Building a superpotential for the Deutsch potential in two dimensions, one function at a time

In the continuum in two dimensions, H = −½∇² + V(r) in atomic units, with V(r) = −(1 − e^(−0.02r))/r. Bound the lowest level E with m = 0 and with |m| = 1 by factorizing H. Errors are relative to the binding energy.

Bounds are rounded outwards (lower ones down, upper ones up). Errors come from the printed numbers, unless stated otherwise.

For m = 0 and any φ(r), let A = d/dr − 1/(2r) + φ. On reduced radial functions H = ½A†A + L, where L = V + ½(φ′ + φ/r − φ²), so E ≥ inf L (Barta), as A†A ≥ 0. If the solution of Au = 0 has a finite norm and energy, it gives the upper bound ⟨L⟩. Maximizing inf L is a convex problem. Of 27 candidate terms, each step adds the one that does best and can be rounded and proved in interval arithmetic, with near ties going to the shorter formula. A few of the others, picked by rank, are compared with it, using unrounded and uncertified optima. The tables give each step's bounds, L at a few radii, and the time to round and prove the lower bound. Errors are measured from the middle of the node count's interval.

1. Alone, r e^(−0.02r) leaves an error of 0.88%. Using r/√(400 + r²) instead would make it 2.1 times as large, and using r e^(−0.0004r²) instead would make it 4.8 times as large. With φ = 0.00416r e^(−0.02r), L = −1/r + e^(−0.02r)/r + 0.00416e^(−0.02r) − 0.0000416r e^(−0.02r) − 0.0000086528r²e^(−0.04r) ≥ −0.01584, tightest at r ≈ 0 and 24.
2. Adding r/√(400 + r²) removes 52% of the error. That gain would be 87% as large with r e^(−0.04r²), 78% with r/(25 + r²) and under 1% with 1/r. With φ = 0.0067r e^(−0.02r) − 0.0492r/√(400 + r²), L = −1/r + e^(−0.02r)/r + 0.0067e^(−0.02r) − 0.000067r e^(−0.02r) − 0.000022445r²e^(−0.04r) − 0.0492/√(400 + r²) + 0.00032964r²e^(−0.02r)/√(400 + r²) − 0.00121032r²/(400 + r²) + 0.0246r²/(400 + r²)^(3/2) ≥ −0.015768, tightest at r ≈ 2.8 and 28.
3. Adding r e^(−0.0004r²) removes 50% of the error. That gain would be 74% as large with r/√(100 + r²), 43% with e^(−0.02r) and under 1% with 1/r. With φ = 0.008r e^(−0.02r) − 0.054r/√(400 + r²) − 0.00084r e^(−0.0004r²), φ′ = 0.00016(50 − r)e^(−0.02r) − 21.6/(400 + r²)^(3/2) + 0.000000672(r² − 1250)e^(−0.0004r²) and L ≥ −0.015735, tightest at r ≈ 9.3 and 25.
4. Adding r/√(2500 + r²) removes 94% of the error. That gain would be 99% as large with r e^(−0.05r). With φ = 0.0063r e^(−0.02r) − 0.0255r/√(400 + r²) − 0.00163r e^(−0.0004r²) + 0.04508r/√(2500 + r²), φ′ = 0.000126(50 − r)e^(−0.02r) − 10.2/(400 + r²)^(3/2) + 0.000001304(r² − 1250)e^(−0.0004r²) + 112.7/(2500 + r²)^(3/2) and L ≥ −0.0157038, tightest at r ≈ 9.9 and 23.
5. Adding r e^(−0.1r) removes 39% of the error. That gain would be 75% as large with r/√(25 + r²). With φ = 0.0037r e^(−0.02r) − 0.0083r/√(400 + r²) − 0.000999r e^(−0.0004r²) + 0.07329r/√(2500 + r²) + 0.0005453r e^(−0.1r), φ′ = 0.000074(50 − r)e^(−0.02r) − 3.32/(400 + r²)^(3/2) + 0.0000007992(r² − 1250)e^(−0.0004r²) + 183.225/(2500 + r²)^(3/2) + 0.00005453(10 − r)e^(−0.1r) and L ≥ −0.015703, tightest at r ≈ 0, 12, 26 and 40.

A validated node count gives −0.0157017743 < E < −0.0157017742.
step | lower | error | upper | error | L(1) | L(7.5) | L(16) | L(27) | L(50) | time
1 | −0.01584 | 0.88% | u ∉ L² | – | −0.01577 | −0.01562 | −0.01575 | −0.01583 | −0.01480 | 10 ms
2 | −0.015768 | 0.42% | u ∉ L² | – | −0.015762 | −0.015737 | −0.015685 | −0.015765 | −0.014937 | 40 ms
3 | −0.015735 | 0.21% | u ∉ L² | – | −0.015580 | −0.015730 | −0.015722 | −0.015731 | −0.015068 | 50 ms
4 | −0.0157038 | 0.013% | −0.0157017652 | 0.000058% | −0.0156958 | −0.0157026 | −0.0157025 | −0.0157028 | −0.0157023 | 0.1 s
5 | −0.015703 | 0.0078% | −0.0157017672 | 0.000045% | −0.0156978 | −0.0157010 | −0.0157027 | −0.0157029 | −0.0156941 | 0.2 s

Refitting without one term multiplies the final unrounded error by 2.0 (r e^(−0.02r)), 1.3 (r/√(400 + r²)), 2.0 (r e^(−0.0004r²)), 3.5 (r/√(2500 + r²)) and 1.7 (r e^(−0.1r)).

For |m| = 1, L = V + ½(φ′ + 3φ/r − φ²).

1. Alone, r e^(−0.02r) leaves an error of 1.8%. Using r/√(400 + r²) instead would make it 1.4 times as large, and using r/(2500 + r²) instead would make it 1.9 times as large. With φ = 0.0036r e^(−0.02r), L = −1/r + e^(−0.02r)/r + 0.0072e^(−0.02r) − 0.000036r e^(−0.02r) − 0.00000648r²e^(−0.04r) ≥ −0.01344, tightest at r ≈ 29.
2. Adding r/√(10000 + r²) removes 51% of the error. That gain would be 94% as large with r e^(−0.01r). With φ = 0.0027r e^(−0.02r) + 0.065r/√(10000 + r²), L = −1/r + e^(−0.02r)/r + 0.0054e^(−0.02r) − 0.000027r e^(−0.02r) − 0.000003645r²e^(−0.04r) + 0.13/√(10000 + r²) − 0.0001755r²e^(−0.02r)/√(10000 + r²) − 0.0021125r²/(10000 + r²) − 0.0325r²/(10000 + r²)^(3/2) ≥ −0.01332, tightest at r ≈ 35. Here u = r^(3/2) exp(−0.065√(10000 + r²) + 6.75e^(−0.02r) + 0.135r e^(−0.02r)).
3. Adding r e^(−0.05r) removes 95% of the error. That gain would be 99% as large with r/√(2500 + r²). With φ = 0.00086r e^(−0.02r) + 0.14206r/√(10000 + r²) + 0.001114r e^(−0.05r), φ′ = 0.0000172(50 − r)e^(−0.02r) + 1420.6/(10000 + r²)^(3/2) + 0.0000557(20 − r)e^(−0.05r) and L ≥ −0.0132108, tightest at r ≈ 0, 28 and 66.

A validated node count gives −0.0132052189 < E < −0.0132052188.
step | lower | error | upper | error | L(7) | L(18) | L(29) | L(42) | L(70) | time
1 | −0.01344 | 1.8% | u ∉ L² | – | −0.01286 | −0.01325 | −0.01344 | −0.01321 | −0.01154 | 10 ms
2 | −0.01332 | 0.87% | −0.0132003 | 0.037% | −0.01306 | −0.01313 | −0.01329 | −0.01328 | −0.01244 | 50 ms
3 | −0.0132108 | 0.042% | −0.0132052112 | 0.000058% | −0.0131699 | −0.0132006 | −0.0132107 | −0.0132065 | −0.0132100 | 0.1 s

These factorizations alone put the excitation energy between 0.0024909 and 0.0024978.